The size of the ground state of a potential that changes its power, from energies alone

In the continuum in three dimensions, H = −∇² + V(r) (ħ = 1, mass ½), with V(r) = 0.5r√(1 + r²). Without its wavefunction, bound the ground state's kinetic energy ⟨T⟩, ⟨r²⟩, ⟨1/r⟩, the probability P of r < 1, and the polarizability α, defined by the second-order shift −½αF² under a potential Fz. Each gap is relative to the middle of its interval.

Bounds are rounded outwards (lower ones down, upper ones up), and the least transition energy Δ is rounded down. Gaps and other percentages come from the printed numbers.

Validated node counts give 2.333364 < E < 2.333365 for the ground state, and put the lowest p level above 3.763872. So every dipole transition costs at least Δ = 1.4305. The Thomas–Reiche–Kuhn sum Σ(Eₙ − E)|⟨n|z|0⟩|² = 1 then gives ⟨r²⟩ ≤ 3/Δ ≤ 2.0972 and ⟨T⟩ ≥ 3Δ/4 ≥ 1.0728 (Bertlmann–Martin).

For any f, the ground-state energy E(δ) of H + δf is concave in δ, with slope ⟨f⟩ at 0. So ⟨f⟩ lies between (E(δ) − E)/δ and (E − E(−δ))/δ, which need only lower bounds on E(±δ) and the upper bound on E. A numerical wavefunction was used to choose the size of δ, but any δ gives valid bounds.

For f = T, which changes the mass:
δ | E(δ) above | lower | E(−δ) above | upper | gap
0.1 | 2.43806 | 1.046 | 2.22319 | 1.102 | 5.2%
0.02 | 2.354715 | 1.067 | 2.311795 | 1.079 | 1.1%
0.004 | 2.337652 | 1.0717 | 2.329068 | 1.0743 | 0.24%

For f = r²:
δ | E(δ) above | lower | E(−δ) above | upper | gap
0.05 | 2.43573 | 2.04 | 2.22576 | 2.16 | 5.7%
0.01 | 2.354232 | 2.086 | 2.312288 | 2.108 | 1.0%
0.002 | 2.337554 | 2.0945 | 2.329166 | 2.0995 | 0.24%

For f = 1/r:
δ | E(δ) above | lower | E(−δ) above | upper | gap
0.1 | 2.42823 | 0.948 | 2.23691 | 0.965 | 1.8%
0.02 | 2.352462 | 0.9548 | 2.314203 | 0.9581 | 0.35%
0.004 | 2.337189 | 0.9560 | 2.329537 | 0.9570 | 0.10%

For P, f is 1 inside r = 1 and 0 outside:
δ | E(δ) above | lower | E(−δ) above | upper | gap
0.5 | 2.47528 | 0.283 | 2.17165 | 0.324 | 14%
0.1 | 2.363278 | 0.2991 | 2.302658 | 0.3071 | 2.6%
0.02 | 2.339410 | 0.3022 | 2.327287 | 0.3039 | 0.56%

From ⟨T⟩ ≤ 1.0743, Heisenberg's inequality gives ⟨r²⟩ ≥ 2.25/⟨T⟩ ≥ 2.0943, and its Coulomb version gives ⟨1/r⟩ ≤ √⟨T⟩ ≤ 1.0365. The first is exact for a Gaussian and the second for an exponential. At the uncertified true values, ⟨T⟩ ≈ 1.0729, ⟨r²⟩ ≈ 2.0971 and ⟨1/r⟩ ≈ 0.95647, these two inequalities miss by at most 0.02% and 8.3%, while the sum rule misses ⟨r²⟩ by at most 0.02% and ⟨T⟩ by at most 0.02%.

Altogether 2.0945 ≤ ⟨r²⟩ ≤ 2.0972. Since α = 2Σ|⟨n|z|0⟩|²/(Eₙ − E), Cauchy–Schwarz with the sum rule gives α ≥ ⟨r²⟩²/4.5 ≥ 0.9748 (Kirkwood), and replacing each denominator by Δ gives α ≤ 2⟨r²⟩/(3Δ) ≤ 0.9774.

The same steps for other parameters, each with its own small δ:
- V = 4r√(1 + r²) has Δ = 4.189 and 3.141 ≤ ⟨T⟩ ≤ 3.148, so 0.7147 ≤ ⟨r²⟩ ≤ 0.7162, which miss the uncertified 0.71602 by 0.18% and 0.025%. Concavity gives ⟨r²⟩ ≥ 0.7151, so 0.113 ≤ α ≤ 0.114.
- V = 30r√(1 + r²) has Δ = 12.6 and 9.450 ≤ ⟨T⟩ ≤ 9.492, so 0.2370 ≤ ⟨r²⟩ ≤ 0.2381, which miss the uncertified 0.23785 by 0.36% and 0.11%. Concavity gives ⟨r²⟩ ≥ 0.2375, so 0.0125 ≤ α ≤ 0.0126.